Choosing moments to bound the energy of sesquifulvalene in the Pariser–Parr–Pople model

The molecule is C₁₂H₁₀, with the SMILES C1=CC=CC(=C2C=CC=C2)C=C1. Its 12 carbons, numbered in that order, have one π orbital each, and the 13 bonds are 1–2–…–10, 11–12, 1–12, 5–11 and 6–10. The Hamiltonian is H = −Σ tᵢⱼhᵢⱼ + U Σ nᵢ↑nᵢ↓ + Σ Vᵢⱼ(nᵢ − 1)(nⱼ − 1), where hᵢⱼ = Σσ (c†ᵢσ cⱼσ + h.c.) hops along a bond. The hopping tᵢⱼ is 2.6 eV on 1–2, 3–4, 5–6, 7–8, 9–10 and 11–12, and 2.2 eV on the other bonds, with U = 8 eV. The geometry is idealized as flat, with bonds of 1.4 Å, regular rings and radial bonds from the rings; 4–5–6–7 is trans. The last sum has each pair of atoms once. At r Å apart, Vᵢⱼ is the screened form U/(2√(1 + 0.6117r²)) rounded to 0.01 eV, which at the shortest distances gives 2.70 eV at 1.40 Å, 1.97 eV at 2.265 Å and 1.90 eV at 2.37 Å.

E₀ is the lowest energy of this finite lattice model with 12 π electrons. Which of 10 families of constraints raise a lower bound on it most cheaply?

Bounds are rounded outwards (lower ones down, upper ones up). Unless stated otherwise, gaps and percentages come from the printed numbers.

The Hückel levels are −5.414, −4.512, −3.211, −3.062, −1.723, −1.252, 1.044, 1.323, 3.438, 3.923, 4.340 and 5.108 eV, so 12 free electrons close a shell below a gap of 2.296 eV, at a total of −38.35 eV. With the interaction, the best determinant found, which breaks spin symmetry with |n↑ − n↓| up to 0.26, gives E₀ ≤ −21.576 eV, and a Lanczos vector of spin 0 over 853,776 determinants gives E₀ ≤ −24.267 eV. Their difference, 2.691 eV, serves as the correlation energy.

A ground state makes the matrix ⟨A†B⟩ positive semidefinite for A, B in any list of operators, and has ⟨A†(Σnᵢ − 12)⟩ = 0, so the least ⟨H⟩ under these conditions is a lower bound. The first list has 1, cᵢσ, nᵢ, nᵢ↑nᵢ↓, cᵢ↑cᵢ↓, the spins Sᵢ and their adjoints. Averaging over spin rotations and the symmetry (1↔2, 3↔12, 4↔11, 7↔10, 8↔9) leaves 261 unknown moments, and the bound is −37.491 eV. No state has the optimal moments found. They make atom 3 empty, single and double with probabilities p₀ = 0.000, p₁ = 1.000 and p₂ = 0.000, for which Cauchy–Schwarz limits √(⟨h₂₃⟩² + ⟨h₃₄⟩²) to √(8p₁)(√p₀ + √p₂) = 0.00, yet they have √(0.856² + 1.642²) = 1.85.

At atom 5 the equations of motion are
  [c₅↑, H] = −2.2c₄↑ − 2.6c₆↑ − 2.2c₁₁↑ + 8n₅↓c₅↑ + φc₅↑,
  [n₅↓c₅↑, H] = 8n₅↓c₅↑ + φn₅↓c₅↑ − 2.2(n₅↓c₄↑ − S⁻₅c₄↓ + c†₄↓c₅↑c₅↓) − 2.6(n₅↓c₆↑ − S⁻₅c₆↓ + c†₆↓c₅↑c₅↓) − 2.2(n₅↓c₁₁↑ − S⁻₅c₁₁↓ + c†₁₁↓c₅↑c₅↓),
where φ = 2.7(n₄ − 1) + 2.7(n₆ − 1) + 2.7(n₁₁ − 1) + 1.82(n₇ − 1) + … is the potential of the other atoms.
They suggest some of these 10 candidates, each taken together with adjoints, spin-rotated images and i ↔ j:
- Hubbard operators: nᵢ↓cᵢ↑ on the 12 atoms
- spin-flip hops: c†ᵢ↑cⱼ↓ on the 13 bonds
- singlet pairs: cᵢ↑cⱼ↓ − cᵢ↓cⱼ↑ on the 13 bonds
- spin-dressed electrons: Sᶻᵢcⱼ↑ + S⁻ᵢcⱼ↓ on the 13 bonds
- charge-dressed electrons: nᵢcⱼ↑ on the 13 bonds
- electron triples: cᵢ↑cᵢ↓cⱼ↑ on the 13 bonds
- exchange operators: Sᵢ·Sⱼ on the 13 bonds
- distant spin dressings: Sᶻᵢcₖ↑ + S⁻ᵢcₖ↓ on the 16 pairs i, k two bonds apart
- distant charge dressings: nᵢcₖ↑ on the 16 pairs i, k two bonds apart
- two-site density matrices: ρ ⪰ 0 on the 13 bonds

Each round tries every candidate left. The table gives the share of the remaining gap that it closes, and in brackets the moments that it adds. Of those that close at least 2% and a third of the round's largest share, the best per added moment is kept. A row ends when its family is kept, and too large means over 3500 moments. We stop after six rounds. Figures for sets whose bounds aren't printed use unrounded values.

candidate | round 1 | round 2 | round 3 | round 4 | round 5 | round 6
Hubbard operators | 77% (103) | 67% (81)
spin-flip hops | 3% (165) | 13% (151) | 0% (151) | 0% (151) | 4% (126) | 4% (126)
singlet pairs | 48% (124) | 24% (110) | 0% (110) | 0% (110) | 0% (101) | 0% (101)
spin-dressed electrons | 0% (306) | 33% (284) | 36% (414) | 35% (669)
charge-dressed electrons | 51% (306) | 28% (284) | 39% (414)
electron triples | 0% (202) | 5% (186) | 0% (186) | 0.1% (168) | 0% (168) | 0% (168)
exchange operators | 0% (177) | 0% (177) | 0% (177) | 0% (177) | 0% (161) | 0% (143)
distant spin dressings | 0% (419) | 11% (419) | 19% (548) | 23% (898) | 30% (1149) | too large
distant charge dressings | 4% (417) | 6% (417) | 23% (546) | 28% (795) | 43% (1098)
two-site density matrices | 32% (22)

round | added | moments | largest block | seconds for the kept set | E₀ ≥ | gap/correlation energy
1 | two-site density matrices | 283 | 14 | 0.3 | −33.310 | 336%
2 | Hubbard operators | 364 | 14 | 0.4 | −27.232 | 110%
3 | charge-dressed electrons | 778 | 28 | 0.9 | −26.073 | 67%
4 | spin-dressed electrons | 1447 | 42 | 5.7 | −25.439 | 44%
5 | distant charge dressings | 2545 | 58 | 21 | −24.939 | 25%
6 | spin-flip hops | 2671 | 58 | 22 | −24.913 | 24%

The spin-dressed electrons work together with the two-site density matrices: they raise the bound by under 0.001 eV in round 1, but by 2.943 eV in round 2. Once the Hubbard operators are in, the gain from singlet pairs falls from 2.171 eV to under 0.001 eV. Leaving one family out of the final set multiplies its gap by 1.01 (two-site density matrices), 3.4 (Hubbard operators), 2.3 (charge-dressed electrons), 2.0 (spin-dressed electrons), 1.74 (distant charge dressings) and 1.04 (spin-flip hops).

Here are some uncertified moments of the optima found, beside the symmetry-averaged trial state's. Some spin correlations are left out.

moment | round 1 | round 2 | round 6 | trial state
⟨n₁⟩ | 0.993 | 0.997 | 0.979 | 0.982
⟨n₃⟩ | 0.995 | 0.992 | 0.977 | 0.979
⟨n₄⟩ | 0.999 | 0.992 | 0.973 | 0.972
⟨n₅⟩ | 0.977 | 0.969 | 0.958 | 0.951
⟨n₆⟩ | 1.022 | 1.024 | 1.030 | 1.028
⟨n₁↑n₁↓⟩ | 0.058 | 0.141 | 0.143 | 0.153
⟨n₃↑n₃↓⟩ | 0.062 | 0.142 | 0.143 | 0.152
⟨n₄↑n₄↓⟩ | 0.064 | 0.136 | 0.139 | 0.149
⟨n₅↑n₅↓⟩ | 0.042 | 0.143 | 0.149 | 0.158
⟨n₆↑n₆↓⟩ | 0.065 | 0.165 | 0.180 | 0.194
⟨h₁₂⟩ | 1.284 | 1.386 | 1.439 | 1.549
⟨h₁,₁₂⟩ | 1.237 | 0.971 | 0.879 | 0.757
⟨h₃₄⟩ | 1.326 | 1.404 | 1.451 | 1.557
⟨h₄₅⟩ | 0.995 | 0.898 | 0.821 | 0.723
⟨h₅₆⟩ | 1.218 | 1.157 | 1.258 | 1.391
⟨S₁·S₂⟩ | – | – | −0.367 | −0.397
⟨S₁·S₁₂⟩ | – | – | −0.167 | −0.098
⟨S₃·S₄⟩ | – | – | −0.372 | −0.399
⟨S₄·S₅⟩ | – | – | −0.144 | −0.082

The mean occupations per one-electron orbital, each rounded on its own, are:

level | round 1 | round 2 | round 6 | trial state
−5.414 | 1.996 | 1.978 | 1.958 | 1.953
−4.512 | 1.999 | 1.968 | 1.943 | 1.940
−3.211 | 1.969 | 1.938 | 1.919 | 1.914
−3.062 | 1.983 | 1.939 | 1.914 | 1.910
−1.723 | 1.658 | 1.690 | 1.812 | 1.892
−1.252 | 1.975 | 1.653 | 1.662 | 1.701
1.044 | 0.041 | 0.350 | 0.312 | 0.291
1.323 | 0.350 | 0.331 | 0.232 | 0.134
3.438 | 0.015 | 0.052 | 0.075 | 0.084
3.923 | 0.006 | 0.041 | 0.080 | 0.071
4.340 | 0.003 | 0.036 | 0.048 | 0.061
5.108 | 0.005 | 0.024 | 0.044 | 0.049

With the multipliers checked in interval arithmetic, the families kept give −24.913 ≤ E₀ ≤ −24.267 eV.